Proving the ground-state spin of a seven-site cluster with 14 bonds as the repulsion varies

The seven sites have one orbital each, and the 14 bonds are 1–2–3–4–5–6, 1–4, 1–6, 1–7, 2–5, 2–6, 2–7, 3–7, 4–6 and 4–7. The Hamiltonian is H = −t Σ hᵢⱼ + U Σ nᵢ↑nᵢ↓, where hᵢⱼ = Σσ (c†ᵢσ cⱼσ + h.c.) hops along a bond. Here t = 1, so energies are in units of t.

E(S) is the finite model's lowest energy with eight electrons and total spin S. Which spin is lowest at each point of 6 ≤ U ≤ 24?

Lower bounds are rounded down (after a tiny safety margin that can shift even round values), intervals where the spin is proved are rounded inwards, and those that contain a crossing outwards. Percentages come from the printed intervals.

The one-electron levels are −4.097, −1, −0.114, 0, 1, 1.698 and 2.514, so eight free electrons close a shell below a gap of 1.000. Values on a grid prove nothing in between, but each E is a minimum of functions linear in U, and so is concave. It therefore lies above the chord through any two lower bounds, between their points, and below the straight line ⟨H(U)⟩ of any one trial state, whose slope is that state's number of doubly occupied sites. The lower bounds below come from verified Cholesky factorizations (the numbers of multiplets are 490 for S = 0, 588 for S = 1 and 140 for S = 2; 1.0 s in all), and the lines from the lowest state at each point, rounded upwards.

U | E(0) ≥ | line above E(0) | E(1) ≥ | line above E(1) | E(2) ≥ | line above E(2) | other spins ≥
6 | 0.5222 | −7.2516 + 1.2957U | 0.6676 | −7.0476 + 1.2859U | 1.1582 | −5.8762 + 1.1725U | 1.9029
8 | 3.0041 | −6.5605 + 1.1956U | 3.1166 | −6.2843 + 1.1752U | 3.4158 | −5.3455 + 1.0952U | 3.9029
10 | 5.3317 | −6.0367 + 1.1369U | 5.3800 | −5.5548 + 1.0935U | 5.5654 | −5.021 + 1.0587U | 5.9029
11 | 6.4580 | −5.8235 + 1.1166U | 6.4656 | −5.396 + 1.0784U | 6.6182 | −4.9058 + 1.0477U | 6.9029
12 | 7.5660 | −5.6363 + 1.1003U | 7.5378 | −5.2602 + 1.0666U | 7.6616 | −4.8117 + 1.0395U | 7.9029
16 | 11.8755 | −5.0775 + 1.0596U | 11.7397 | −4.8721 + 1.0383U | 11.7776 | −4.5632 + 1.0214U | 11.9029
19 | 15.0276 | −4.7917 + 1.0432U | 14.8367 | −4.6822 + 1.0274U | 14.8309 | −4.4508 + 1.0149U | 14.9029
24 | 20.1999 | −4.4606 + 1.0276U | 19.9452 | −4.4679 + 1.0173U | 19.8890 | −4.3298 + 1.0092U | 19.9029

The lines above E(2) from U = 19 and 24 meet at U ≈ 21.2281, at a height of 17.0936. The nearest rival chord, under E(1), is at 17.1131 there and clears both ends too, so S = 2 on that whole interval. Between U = 11 and 12, the chord under E(1) minus the line −5.8235 + 1.1166U above E(0) goes from 0.0065 to −0.0379, which gives S = 0 from 11 up to 11.14. Between U = 16 and 19, the chord under E(2) minus the line −4.8721 + 1.0383U above E(1) goes from 0.0369 to −0.0247, which gives S = 1 from 16 up to 17.797. Between U = 19 and 16, the chord under E(1) minus the line −4.4508 + 1.0149U above E(2) goes from 0.0044 to −0.0479, which gives S = 2 from 19 down to 18.75. The points were chosen one at a time, each near the middle of a long stretch that was still open. Using every interval's chords and the lines from its two ends, they decide this much:

point added | proved | share of the range left open
6 and 24 | S = 0 on (6, 6.64); S = 2 on (23.13, 24) | 92%
16 | S = 0 on (6, 6.76); S = 1 on (14.62, 17.51); S = 2 on (20.72, 24) | 62%
12 | S = 0 on (6, 6.96); S = 1 on (11.75, 17.51); S = 2 on (20.72, 24) | 44%
10 | S = 0 on (6, 7.23) and (8.85, 10.82); S = 1 on (11.47, 17.51); S = 2 on (20.72, 24) | 30%
19 | S = 0 on (6, 7.23) and (8.85, 10.82); S = 1 on (11.47, 18.22); S = 2 on (18.75, 24) | 16%
8 | S = 0 on (6, 10.82); S = 1 on (11.47, 18.22); S = 2 on (18.75, 24) | 6.6%
11 | S = 0 on (6, 11.14); S = 1 on (11.29, 18.22); S = 2 on (18.75, 24) | 3.8%

The singlet and the triplet cross somewhere in 11.14 ≤ U ≤ 11.29. At U = 11 their lines' slopes are 1.1166 and 1.0784, so raising U favours the triplet. The triplet and the quintet cross somewhere in 18.22 ≤ U ≤ 18.75. At U = 19 their lines' slopes are 1.0274 and 1.0149, so raising U favours the quintet.